Can H₅⁴⁺ as a trigonal bipyramid hold together at any size?

Nuclei 1–3 (charge 1) are at height z = 0, 0.6a from the z axis, at azimuths 0°, 120° and 240°; nucleus 4 (charge 1) is at (0,0,a); nucleus 5 (charge 1) is at (0,0,−a). They are held fixed. An electron in ℝ³, at distances r₁, …, r₅ from them, has H = −½Δ − 1/r₁ − … − 1/r₅ in atomic units. Does its ground energy E(a), plus the nuclear repulsion, ever fall below hydrogen's −0.5? If the charges are multiplied by t, below which t* does some size fall under the scaled atom's −0.5t²?

Bounds are rounded outwards (lower ones down, upper ones up), with coefficients of −1/a² rounded up and sizes after "up to" rounded down. The gap comes from the printed bounds.

The point group D₃h makes the sites within {1–3} and {4,5} equivalent. The repulsion is u/a with u = 3/1.04 + 6/1.17 + 1/2, which with exact distances is between 8.53 and 8.54. So H₅⁴⁺ can be bound only where B = a(−0.5 − E) exceeds u.

Large a. For any vector field F, ‖∇ψ + Fψ‖² ≥ 0 shows that E is above the least value of W = potential + ½div F − ½F². Take F radial, of size Z(1 − r²/(0.51a)²), within 0.51a of each nucleus Z, and zero elsewhere. There the other charges Z′, at distances xa, attract by at most Φ/a + Gr/a², with Φ = Σ Z′/x and G = Σ Z′/(x(x − 0.51)). So W ≥ −Z²/2 − Φ/a − Gr/a² + (Z²r²/2 − 2Zr)/(0.51a)². Minimizing over r leaves −Z²/2 − Φ/a − (2 + 0.2601G/Z)²/(0.5202a²). Outside, W is harmonic, and it jumps up on leaving a sphere, so it is no lower. With exact distances and Φ and G rounded up, E is above the least of these:
site 1: Φ = 2/1.04 + 2/1.17 ≈ 3.64 and G = 2/(1.04×0.529) + 2/(1.17×0.656) ≈ 6.25, giving −0.5 − 3.64/a − 25.3/a²;
site 4: Φ = 3/1.17 + 1/2 ≈ 3.08 and G = 3/(1.17×0.656) + 1/(2×1.49) ≈ 4.26, giving −0.5 − 3.08/a − 18.6/a².

Small a. E rises with a (Lieb–Simon) from the united atom's −12.5, so B ≤ u up to a = 8.53/12 ≥ 0.71. Birman–Schwinger floors carry that on. They keep 3 shells of Sturmians a site, and overstate the attraction by giving all later shells the next one's strength, 1/4:
E(0.71) ≥ −5.42 covers a ≤ 8.53/4.92, so up to 1.7.
E(1.7) ≥ −3.04 covers a ≤ 8.53/2.54, so up to 3.3.
E(3.3) ≥ −2.08 covers a ≤ 8.53/1.58, so up to 5.3.
From 5.3 on, the large-a formula gives B ≤ 8.5 ≤ 8.53. So no size of this H₅⁴⁺ is bound. With 1 and 2 shells the steps only get to 2.1 and 3.8. It takes 3 steps with 3 shells (30 ms) and 3 steps with 4 shells (30 ms).

Charges times t, at size a/t, have t² times the energy and t³ times the repulsion, so t* = sup B/u. (Below it the cluster beats one atom and bare nuclei, though it may still break up in other ways.) The floors below use 18 shells, or where starred Neumann bracketing with a sphere around each nucleus. Between rows E rises, and a²E lies above its chord, being a minimum of functions linear in a. That gives a ceiling on B throughout the stretch from the row before. The last column, from Gaussians, is uncertified.
a | E ≥ | B ≤ | B ≤, throughout | B ≈
0.5 | −6.581 | 3.05 | 3.30 | 3.04
1 | −4.341 | 3.85 | 3.85 | 3.84
1.5 | −3.269 | 4.16 | 4.16 | 4.15
2 | −2.638 | 4.28 | 4.28 | 4.27
2.5 | −2.221 | 4.31 | 4.31 | 4.30
3 | −1.926 | 4.28 | 4.31 | 4.27
4 | −1.538 | 4.16 | 4.28 | 4.14
5 | −1.300 | 4.00 | 4.16 | 3.99
6 | −1.146 | 3.88 | 4.00 | 3.85
8 | −0.9724 | 3.78 | 3.91 | 3.70
10 | −0.8824 | 3.83 | 3.87 | 3.66
12 | −0.8282 | 3.94 | 3.95 | 3.65
15 | −0.7805 | 4.21 | 4.22 | 3.64
20 | −0.7429* | 4.86 | 4.87 | 3.64
25 | −0.6852* | 4.63 | 4.91 | 3.64
Beyond 25, the large-a formula gives B ≤ 4.66. At a = 2.5 a Sturmian trial function has E ≤ −2.219, so B reaches 4.29. The ceiling 4.91 comes from 20 ≤ a ≤ 25, where B is really about 3.64, so most of the slack there is in the floors. So 4.29/8.54 ≤ t* ≤ 4.91/8.53, or t* is in [0.502, 0.576], a gap of 15% of the lower end.